Lower bounds from smaller clusters, for ⁹Be K⁻ K⁻ π⁻

Four point charges move in continuous three-dimensional space, with H = Σ pᵢ²/2mᵢ + Σᵢ<ⱼ qᵢqⱼ/rᵢⱼ and ħ = 1. Particles 1 to 4 are ⁹Be, K⁻, K⁻, π⁻, with charges +4, −1, −1, −1 and masses 79.43, 4.672, 4.672, 1.321 in muon masses, so that energies are in muonic hartree. Only Coulomb forces act, and nothing decays. E is the bottom of the spectrum, at zero total momentum, with identical particles symmetric in space. Labels such as 12 name groups of particles. Bound E by splitting H.

Bounds are rounded outwards (lower ones down, upper ones up). Gaps, and percentages of them, come from the printed numbers.

If H is split into pieces, E is at least the sum of their ground energies. An attraction −g/r with kinetic energy νk²/2, where the momentum k is conjugate to the separation, has the ground energy −g²/(2ν). An isolated pair has ν = 1/mᵢ + 1/mⱼ:
attracting pairs | g | ν | energy alone
12, 13 | 4 | 1/79.43 + 1/4.672 | −35.30
14 | 4 | 1/79.43 + 1/1.321 | −10.40

Drop the repulsions (23, 24, 34) and divide each particle's kinetic energy equally among its attractions. Rounded down, the pairs get ν₁₂ = ν₁₃ = 0.2182; ν₁₄ = 0.7611, so E ≥ −½[2 × 16/0.2182 + 16/0.7611] ≥ −83.84. Better, particle 1 gives 0.5 to 12 and 0.5 to 13. Then ν₁₂ = ν₁₃ = 0.2203; ν₁₄ = 0.7570, and E ≥ −½[2 × 16/0.2203 + 16/0.7570] ≥ −83.20.

At zero total momentum p₁ can be eliminated, and any combination Σcₙpₙ with cⱼ − cᵢ = 1 (and c₁ = 0) is conjugate to the separation of i and j. A semidefinite program picks
k₁₂ = p₂ + 0.028p₃ + 0.042p₄, ν₁₂ = 0.226
k₁₃ = 0.028p₂ + p₃ + 0.042p₄, ν₁₃ = 0.226
k₁₄ = 0.004p₂ + 0.004p₃ + p₄, ν₁₄ = 0.768
To three decimals, Σνk² is 0.226p₂² + 0.226p₃² + 0.769p₄² + 0.025p₂·p₃ + 0.026p₂·p₄ + 0.026p₃·p₄, and twice the kinetic energy is 0.227p₂² + 0.227p₃² + 0.77p₄² + 0.025p₂·p₃ + 0.025p₂·p₄ + 0.025p₃·p₄. Unrounded, the latter minus the former is positive semidefinite. So E ≥ −½[2 × 16/0.226 + 16/0.768] ≥ −81.22.

A triple can also keep part of a repulsion. Each takes a positive part of the kinetic form, which fixes its three ν (rounded here, with their shares of the isolated values; the rest of each is spent in triples that lack that pair). Its energy is at least inf (hφ)/φ for its Hamiltonian h and any φ > 0 (Barta). Here log φ is a polynomial of 255 terms in compactified distances, and Bernstein expansions verify the infimum. With optimized shares:
123: potential −3.4/r₁₂ − 3.4/r₁₃ + 1/r₂₃, with ν₁₂ = 0.1908 (84%), ν₁₃ = 0.1908 (84%), ν₂₃ = 0.3545 (83%). Its pair 12 alone would have −30.29, and the triple is above −50.303.
124 (and likewise 134): potential −0.6/r₁₂ − 2/r₁₄ + 1/r₂₄, with ν₁₂ = 0.03587 (16%), ν₁₄ = 0.38478 (50%), ν₂₄ = 0.39119 (40%). Its pair 14 alone would have −5.198, and the triple is above −6.486.
So E ≥ −50.303 − 2 × 6.486 ≥ −63.28.

From above, 200 correlated Gaussians give E ≤ −63.04, in ball arithmetic. Relative to that energy:
pieces | E ≥ | gap | seconds
pairs, equal shares | −83.84 | 33% | –
pairs, tuned shares | −83.20 | 32% | –
pairs, mixed momenta | −81.22 | 29% | 0.04
triples | −63.28 | 0.38% | 66
Thus −63.28 ≤ E ≤ −63.04, from the row for triples. Triples close 99% of the gap that pairs leave.

The rest is uncertified. The triples' own trial energies add up to −63.12, so up to about 67% of their gap comes from bounding them, and the rest from the splitting. With the repulsions dropped, the best triples would give about −81.0. In the Gaussian state the repulsion is 9.70 (23) and 5.52 (24, 34), or 84% of the pairs' gap of 18.18. Each triple's mean in that state exceeds its bound. The last column is the loss, relative to |E|, of the best splitting without that triple and its copies.
triple | mean | excess, over all copies | loss without it
123 | −50.179 | 0.124 | 16%
124 (×2) | −6.434 | 0.104 | 12%

The relaxations' optimal ⟨1/r⟩, beside the Gaussian state's:
pairs | coupling | pairs' optimum | triples' optimum | Gaussians
12, 13 | −4 | 17.7 | 16 | 16.2
14 | −4 | 5.21 | 3.0 | 2.94
23 | +1 | dropped | 9.6 | 9.70
24, 34 | +1 | dropped | 2.7 | 2.76